Is the CCSD density matrix that of any state? The thiocyanate ion (NCS⁻) with S–C–N at 90°, (8e, 8o)

The model geometry is linear, with these bond lengths in Å: C–S 1.66; C–N 1.18. From there the angle S–C–N is set to 90°. H is the Coulomb Hamiltonian of 8 electrons in the 8 natural orbitals of a ¹A′ CASSCF/cc-pVDZ solution, with 11 inner orbitals (9 a′, 2 a″) kept full. This finite model is defined by its integrals in double precision, and its lower bounds say nothing about the continuum.

Orbitals (Cs labels; main atomic weights):
1 (a′): σ(C–N); N 2p 50%, C 2s 31%
2 (a′): σ(C–S, C–N); C 2p 43%, S 3p 26%
3 (a′): in-plane π(C–N); C 2p 46%, N 2p 31%
4 (a″): π(C–N); N 2p 64%, C 2p 34%
5 (a″): π*(C–N); C 2p 60%, N 2p 35%
6 (a′): in-plane π*(C–N); N 2p 57%, C 2p 21%
7 (a′): σ*(C–N); C 2p 46%, N 2p 17%, N 2s 16%
8 (a′): σ*(C–S); S 3p 30%, C 2s 25%, C 2p 21%

The determinant Φ with occupations |22220000⟩ lies at −489.7475 hartree. E is H's lowest singlet eigenvalue, in millihartree (mEh) from there, and −E will be called the correlation energy. Which positivity conditions do the CCSD moments break, and does that take the CCSD energy below E?

Energy bounds are rounded outwards (lower ones down, upper ones up), and the Hartree–Fock, MP2, CCSD and CCSD(T) energies towards E. The bounds' gaps, and the percentages that follow, come from the printed numbers.

⟨H⟩ is linear in the one- and two-electron density matrices (the moments), so its minimum under conditions that every state obeys is a lower bound, here certified in interval arithmetic. The minimizing moments are called the optimum. With annihilators a, occupations n = a†a and their total N, ⟨B†B⟩ ≥ 0 for any linear combination B of monomials aa (D), a†a† (Q) or a†a (G). For aaa (T1) or a†aa (T2), the three-electron terms cancel in ⟨B†B + BB†⟩ ≥ 0. The moments are spin-invariant, and obey the sum rules ⟨X(N − 8)⟩ = ⟨XS_z⟩ = 0 for X = 1 or a†a.

Full CI (924 ¹A′ functions) gives a state Ψ with the leading weights |22220000⟩ 0.929, |22111100⟩ 0.016, |22202000⟩ 0.012, |22020200⟩ 0.011, |21120110⟩ 0.0043, |21211010⟩ 0.0038. Ψ proves E ≤ −127.120 and is numerically exact, so a lower bound's gap to that is its own slack. MP2, CCSD (iterated from the CISD amplitudes) and CCSD(T) are floating-point values for the same H, on the restricted Hartree–Fock solution that Φ relaxes to. Its HOMO–LUMO gap is 0.72 hartree. In mEh from Φ, it lies at −4.268, MP2 at −114.809, CCSD at −124.639 and CCSD(T) at −126.160.

The CCSD moments are symmetrized matrix elements between its left (Λ) and right states. They obey the sum rules and give its energy, but since the two states differ, squares need not be positive. Like the optima, they are uncertified. In this selection, n with no arrow counts both spins, and S is an orbital's spin.
rounded mean of | Ψ | CCSD | DQG+T1+T2 | DQG
n₁ | 1.986 | 1.987 | 1.986 | 1.981
n₂ | 1.974 | 1.976 | 1.974 | 1.968
n₃ | 1.947 | 1.952 | 1.946 | 1.936
n₄ | 1.946 | 1.950 | 1.945 | 1.933
n₅ | 0.058 | 0.053 | 0.059 | 0.069
n₆ | 0.056 | 0.050 | 0.058 | 0.067
n₇ | 0.021 | 0.020 | 0.021 | 0.026
n₈ | 0.013 | 0.012 | 0.013 | 0.020
a†₅↑a†₅↓a₄↓a₄↑ | −0.113 | −0.110 | −0.114 | −0.120
a†₆↑a†₆↓a₃↓a₃↑ | −0.105 | −0.099 | −0.106 | −0.110
a†₇↑a†₇↓a₂↓a₂↑ | −0.043 | −0.043 | −0.043 | −0.054
S₄·S₅ | −0.015 | −0.014 | −0.014 | −0.015
S₃·S₆ | −0.014 | −0.014 | −0.014 | −0.015

An eigenvalue is the least value of a condition's mean square over B with coefficients of norm 1. For the CCSD moments:
condition | eigenvalue | its operator B
D | −0.00018 | 0.75 a₆↓a₆↑ − 0.58 a₅↓a₅↑ − 0.16 a₈↓a₆↑ + 0.16 a₈↑a₆↓ + 0.13 a₇↓a₆↑ + …
Q | −0.00021 | 0.85 a†₄↑a†₄↓ − 0.52 a†₃↑a†₃↓ + …
G | −0.00019 | 0.82 a†₃↑a₆↓ + 0.53 a†₄↑a₅↓ − 0.12 a†₃↑a₈↓ + 0.11 a†₂↑a₆↓ + …
T1 | above −10⁻⁵ | –
T2 | −0.00009 | 0.40 n₅↑a₄↑ + 0.27 a†₅↓a₅↑a₄↓ − 0.22 n₄↓a₄↑ + 0.21 n₇↑a₄↑ + 0.20 n₆↑a₄↑ + …

CCSD violates D, for example on orbitals 3 [in-plane π(C–N)], 4 [π(C–N)], 5 [π*(C–N)] and 6 [in-plane π*(C–N)]. Take B₁ = a₄↓a₃↑, B₂ = a₄↑a₃↓ and B₃ = a₆↓a₅↑.
rounded mean of | Ψ | CCSD
B₁†B₁ = n₃↑n₄↓ | 0.95402 | 0.95707
B₂†B₂ = n₃↓n₄↑ | 0.95402 | 0.95707
B₃†B₃ = n₅↑n₆↓ | 0.00770 | 0.00619
B₁†B₂ = a†₃↑a†₄↓a₄↑a₃↓ | −0.00425 | −0.00419
B₁†B₃ = a†₃↑a†₄↓a₆↓a₅↑ | 0.02892 | 0.02827
B₂†B₃ = a†₃↓a†₄↑a₆↓a₅↑ | −0.07406 | −0.07213
For B = B₁ − 3B₂ − 38B₃, the last column gives ⟨B†B⟩ = 0.95707 + 9×0.95707 + 1444×0.00619 + 6×0.00419 − 76×0.02827 − 228×0.07213 = −0.05996, against 1.60090 in Ψ.

CCSD violates Q, for example on orbitals 3 [in-plane π(C–N)], 4 [π(C–N)] and 5 [π*(C–N)]. Take B₁ = a†₅↑a†₅↓, B₂ = a†₄↑a†₄↓ and B₃ = a†₃↑a†₃↓.
rounded mean of | Ψ | CCSD
B₁†B₁ = (1−n₅↑)(1−n₅↓) = 1 − n₅↑ − n₅↓ + n₅↑n₅↓ | 0.95861 | 0.96101
B₂†B₂ = (1−n₄↑)(1−n₄↓) = 1 − n₄↑ − n₄↓ + n₄↑n₄↓ | 0.01450 | 0.01289
B₃†B₃ = (1−n₃↑)(1−n₃↓) = 1 − n₃↑ − n₃↓ + n₃↑n₃↓ | 0.01386 | 0.01152
B₁†B₂ = a₅↓a₅↑a†₄↑a†₄↓ = a†₄↑a†₄↓a₅↓a₅↑ | −0.11336 | −0.10956
B₁†B₃ = a₅↓a₅↑a†₃↑a†₃↓ = a†₃↑a†₃↓a₅↓a₅↑ | −0.02680 | −0.02695
B₂†B₃ = a₄↓a₄↑a†₃↑a†₃↓ = a†₃↑a†₃↓a₄↓a₄↑ | 0.00534 | 0.00541
For B = B₁ + 9B₂ − 2B₃, the last column gives ⟨B†B⟩ = 0.96101 + 81×0.01289 + 4×0.01152 − 18×0.10956 + 4×0.02695 − 36×0.00541 = −0.00786, against 0.06303 in Ψ.

CCSD violates G, for example on orbitals 3 [in-plane π(C–N)], 4 [π(C–N)], 5 [π*(C–N)] and 6 [in-plane π*(C–N)]. Take B₁ = a†₅↑a₃↓, B₂ = a†₆↑a₄↓ and B₃ = a†₄↑a₆↓.
rounded mean of | Ψ | CCSD
B₁†B₁ = n₃↓(1−n₅↑) = n₃↓ − n₃↓n₅↑ | 0.95254 | 0.95574
B₂†B₂ = n₄↓(1−n₆↑) = n₄↓ − n₄↓n₆↑ | 0.95209 | 0.95558
B₃†B₃ = (1−n₄↑)n₆↓ = n₆↓ − n₄↑n₆↓ | 0.00719 | 0.00580
B₁†B₂ = a†₃↓a₅↑a†₆↑a₄↓ = −a†₃↓a†₆↑a₅↑a₄↓ | −0.00337 | −0.00353
B₁†B₃ = a†₃↓a₅↑a†₄↑a₆↓ = a†₃↓a†₄↑a₆↓a₅↑ | −0.07406 | −0.07213
B₂†B₃ = a†₄↓a₆↑a†₄↑a₆↓ = −a†₄↑a†₄↓a₆↓a₆↑ | 0.02051 | 0.02159
For B = 3B₁ − B₂ + 38B₃, the last column gives ⟨B†B⟩ = 9×0.95574 + 0.95558 + 1444×0.00580 + 6×0.00353 − 228×0.07213 − 76×0.02159 = −0.13286, against 1.48309 in Ψ.

The lower bounds L are:
conditions | L | gap over −E | seconds
DQ | −888.520 | 599% | 0.2
DQG | −144.927 | 14% | 0.3
DQG+T1 | −133.577 | 5.1% | 0.6
DQG+T1+T2 | −127.879 | 0.60% | 5.2
Each comes with an identity ⟨H⟩ − L = a sum of squares, which holds for any moments that obey the sum rules. Split by condition, the certificates found give, in mEh:
certificate | moments | D | Q | G | T1 | T2 | rounding | ⟨H⟩ − L
DQ | Ψ | 388.773 | 372.627 | – | – | – | 0.000 | 761.400
DQ | CCSD | 390.887 | 372.994 | – | – | – | 0.000 | 763.881
DQG | Ψ | 2.720 | 2.567 | 12.519 | – | – | 0.001 | 17.807
DQG | CCSD | 2.650 | 2.718 | 14.920 | – | – | 0.000 | 20.288
DQG+T1 | Ψ | 0.224 | 0.174 | 2.565 | 3.493 | – | 0.001 | 6.457
DQG+T1 | CCSD | 0.136 | 0.263 | 5.061 | 3.478 | – | 0.000 | 8.938
DQG+T1+T2 | Ψ | 0.004 | 0.017 | 0.287 | 0.000 | 0.450 | 0.001 | 0.759
DQG+T1+T2 | CCSD | 0.009 | 0.072 | 1.453 | 0.000 | 1.706 | 0.000 | 3.240

CCSD is at least 2.481 mEh above E (about 2.0% of −E), although no state has its moments. CCSD(T) is at least 0.960 mEh above E (about 0.76% of −E). MP2 is at least 12.311 mEh above E (about 9.7% of −E).